A particle in a floor plan of eleven rectangles

· A · ·
B C D E
F G H I
J K · ·

The columns are 3, 2, 3 and 1 wide, and the rows, from the top, 4, 3, 3 and 4 high. Bound the lowest eigenvalue λ of the continuum −∇² in the lettered region, with ψ = 0 on its walls. Where is the coarse lower bound's slack?

Bounds are rounded outwards (lower ones down, upper ones up). Gaps come from the printed bounds.

Enlarging the region lowers λ, so the enclosing 9×14 box gives λ ≥ π²(1/81 + 1/196) ≥ 0.1722. Rounding it into a disc of the same area 82 also lowers it (Faber–Krahn), so λ ≥ 2.4048²π/82 ≥ 0.2215. Along a wall-to-wall chord of length ℓ, the kinetic energy is at least π²/ℓ² per unit probability. Summed over the axis-parallel chords through a point, 1/ℓ² is 1/196 + 1/81 = 277/15876 in C and G; 1/100 + 1/81 = 181/8100 in B and F; 1/81 + 1/36 = 13/324 in D, E, H and I; 1/196 + 1/25 = 221/4900 in K; 1/100 + 1/25 = 1/20 in J; 1/196 + 1/4 = 25/98 in A. So λ ≥ 277π²/15876 ≥ 0.1722.

The inscribed 9×6 rectangle BCDEFGHI gives λ ≤ 13π²/324 ≤ 0.3961. A better trial state mixes the normalized ground states of two rectangles, each extended by zero: u₁ on BCDEFGHI (9×6, level 0.3961) and u₂ on BCFGJK (5×10, level 0.4935). Where they overlap, (∫uᵢuⱼ, ∫∇uᵢ·∇uⱼ) is (0.495, 0.110) for u₁u₂. These are rounded to the safe side, and ψ = 2u₁ + u₂ has ∫ψ² ≥ 6.98 and ∫|∇ψ|² ≤ 2.5179, so λ ≤ 0.3608.

Hersch's method gives each shared edge its own number p, and adds p∫ψ² over that edge to the energy on one side and −p∫ψ² on the other, which changes nothing in total. Each rectangle then separates into intervals with these Robin coefficients at their ends (∞ at walls), and λ is at least the lowest rectangle's level. The table gives each interval's two coefficients and its ground state, with rounded constants and coordinates measured within the rectangle, and adds up the exact levels, each rounded down.

rectangle | x ends: ground state | y ends: ground state | level ≥
A | (∞, ∞): sin(πx/2) | (−1.47, ∞): sinh(1.47(4−y)) | 2.467 − 2.161 = 0.306
B | (∞, −0.22): sin(0.325x) | (−0.1, ∞): sin(0.451(3−y)) | 0.105 + 0.203 = 0.308
C | (0.22, 0.15): cos(0.416x − 0.49) | (−0.08, 1.47): sin(0.370(3−y) + 0.25) | 0.173 + 0.137 = 0.310
D | (−0.15, 0.99): sin(0.265(3−x) + 0.26) | (−0.05, ∞): sin(0.490(3−y)) | 0.070 + 0.239 = 0.309
E | (−0.99, ∞): sin(0.173(1−x)) | (0.01, ∞): sin(0.530(3−y)) | 0.029 + 0.280 = 0.309
F | (∞, −0.1): sin(0.451x) | (0.25, 0.1): cos(0.321y − 0.66) | 0.203 + 0.103 = 0.306
G | (0.1, 0.25): cos(0.401x − 0.24) | (0.52, 0.08): cos(0.382y − 0.94) | 0.160 + 0.145 = 0.305
H | (−0.25, 0.98): sinh(0.0310(3−x) + 0.032) | (∞, 0.05): sin(0.554y) | −0.001 + 0.306 = 0.305
I | (−0.98, ∞): sin(0.244(1−x)) | (∞, −0.01): sin(0.517y) | 0.059 + 0.267 = 0.326
J | (∞, 0.05): sin(0.554x) | (∞, −0.25): y | 0.306
K | (−0.05, ∞): sin(0.752(2−x)) | (∞, −0.52): sinh(0.502y) | 0.565 − 0.252 = 0.313

Hence λ ≥ 0.305, set by G and H. Subdividing tightens this. Each row below uses the optimal p on its grid for the lower bound, and Rayleigh–Ritz with piecewise biquadratic functions for the upper one. Graded parts grow as 1:3:5:… from both ends.

parts per side | numbers p | functions | lower | upper | gap/upper | time
1 | 14 | 29 | 0.307 | 0.330 | 7.0% | 7 ms
2 equal | 72 | 145 | 0.314 | 0.327 | 4.0% | 10 ms
4 equal | 320 | 641 | 0.3197 | 0.3254 | 1.8% | 40 ms
8 equal | 1344 | 2689 | 0.3224 | 0.3250 | 0.80% | 0.1 s
8 graded | 1344 | 2689 | 0.3234 | 0.3248 | 0.43% | 0.1 s
16 graded | 5504 | 11009 | 0.32431 | 0.32467 | 0.11% | 0.8 s

The certificate's 0.305 closes 81% of the gap between Faber–Krahn's 0.2215 and the upper bound 0.32467.

With undivided rectangles, the best p makes all 11 levels equal, and their Lagrange multipliers act as probabilities. On the best trial state the 11 inequalities have a total slack of 0.32467 − 0.307 ≈ 0.018. The shares, uncertified, are:

rectangle | multiplier | trial probability | slack
G | 25.3% | 24.9% | 53.9%
F | 17.2% | 17.8% | 2.5%
C | 16.1% | 16.5% | 21.1%
H | 13.0% | 12.9% | 8.9%
D | 11.5% | 11.4% | 1.9%
B | 7.7% | 8.5% | 2.3%
J | 5.4% | 4.6% | 0.7%
K | 3.2% | 2.8% | 7.0%
A | 0.2% | 0.1% | 1.7%
the other two together | 0.4% | 0.5% | <0.1%